Glauber dynamics of the Ising model with mixed couplings in a field on the two-leg ladder

Every site of the two-leg ladder (each site has 2 leg bonds and 1 rung bond) has a spin + or −. A configuration's weight has a factor 1/2 per leg bond with equal spins, 6 per rung bond with equal spins and 2 per +. At rate 1 each site is redrawn given the rest. Bound the generator's least nonzero decay rate Δ, for all large periodic systems whose length is a multiple of 6 cells.

All bounds and ranges are rounded outwards (lower limits down, upper ones up). The percentage width comes from the printed bounds.

Dobrushin's bound. A one-site difference between two coupled copies heals at rate 1. It spreads to a neighbour no faster than its influence, the total variation by which it changes that neighbour's law. So Δ ≥ 1 − Σ influence. Throughout, outside neighbours are treated as independent, even if shared or adjacent, which only adds cases. A site's law, as one neighbour (the partner) changes, with one row for each value of its odds:
other neighbours | odds +:− without the partner | P(+) if the partner is +, − | influence
leg bond:
leg +, rung + | 6:1 | 3/4, 12/13 | 9/52
leg +, rung − | 1:6 | 1/13, 1/4 | 9/52
leg −, rung + | 24:1 | 12/13, 48/49 | 36/637
leg −, rung − | 2:3 | 1/4, 4/7 | 9/28
rung bond:
leg ++ | 1:2 | 3/4, 1/13 | 35/52
leg +− | 2:1 | 12/13, 1/4 | 35/52
leg −− | 8:1 | 48/49, 4/7 | 20/49
Here 1 − (2·9/28 + 1·35/52) is about −0.32, so it fails.

Pairs. Minus the generator is a sum H of projectors hₓ = 1 − (conditional average over site x), which commute unless adjacent, so H² ≥ H + Σ{h,h′} over bonds. Also {h,h′} ≥ −c(h + h′), with c the two sites' maximal correlation given the rest. The largest distinct values:
bond | their odds without each other | joint weights | c²
leg | 2:3, 2:3 | [[4,12], [12,9]] | 108²/(16·21·16·21) = 81/784
rung | 1:2, 1:2 | [[3,1], [1,12]] | 35²/(4·13·4·13) = 1225/2704
So the largest c on each bond equals the largest influence, and this gains nothing on Dobrushin.

Clusters. A semidefinite program shares the products in H² among the bonds and the connected sets of k sites, so that each set's Σb{h,h′} + Σah is ≥ 0 for every boundary. Then Δ ≥ 1 − Σa, summed over the sets that contain a site.
k | shapes | boundary cases | Δ ≥ (each a constant) | Δ ≥ (each a depends on the neighbours) | unknowns in the latter | seconds
2 | 2 | 16 | fails (≈ −0.32) | fails (≈ −0.036) | 14 | 0.02
3 | 2 | 60 | fails (≈ −0.14) | fails (≈ −0.0027) | 55 | 0.1
4 | 5 | 173 | fails (≈ −0.016) | 0.0435 | 125 | 1
5 | 6 | 482 | 0.00102 | 0.0485 | 264 | 26
Without the positive products of non-neighbours, k = 5 gives 0.0324.

Upper bound. Δ ≤ ⟨H²⟩/⟨H⟩ for any test function. Take Σεₓuₓ, with u = 1, −1 on +, − and ε changing sign across leg bonds only. With dₓ = hₓuₓ, the ratio is 1 + 2Σ_bonds Re(ε*ε′)⟨dd′⟩/Σ_sites |ε|²⟨d²⟩. Each average lies between its extremes over all boundary conditions of a surrounding patch:
patch | ⟨d²⟩ | ⟨dd′⟩ leg | ⟨dd′⟩ rung | Δ ≤
6 sites (0.01 s) | 0.277 to 0.406 | 0.032 to 0.0769 | −0.273 to −0.168 | 0.429
10 sites (0.02 s) | 0.302 to 0.379 | 0.0405 to 0.0618 | −0.25 to −0.188 | 0.291
14 sites (0.04 s) | 0.336 to 0.371 | 0.0425 to 0.0518 | −0.244 to −0.215 | 0.192
20 sites (0.7 s) | 0.342 to 0.359 | 0.0461 to 0.0485 | −0.233 to −0.222 | 0.125
Per cell, the last is 1 + (−4·0.0461 − 2·0.222)/(2·0.359). So 0.0485 ≤ Δ ≤ 0.125, a width of 61% of the upper bound.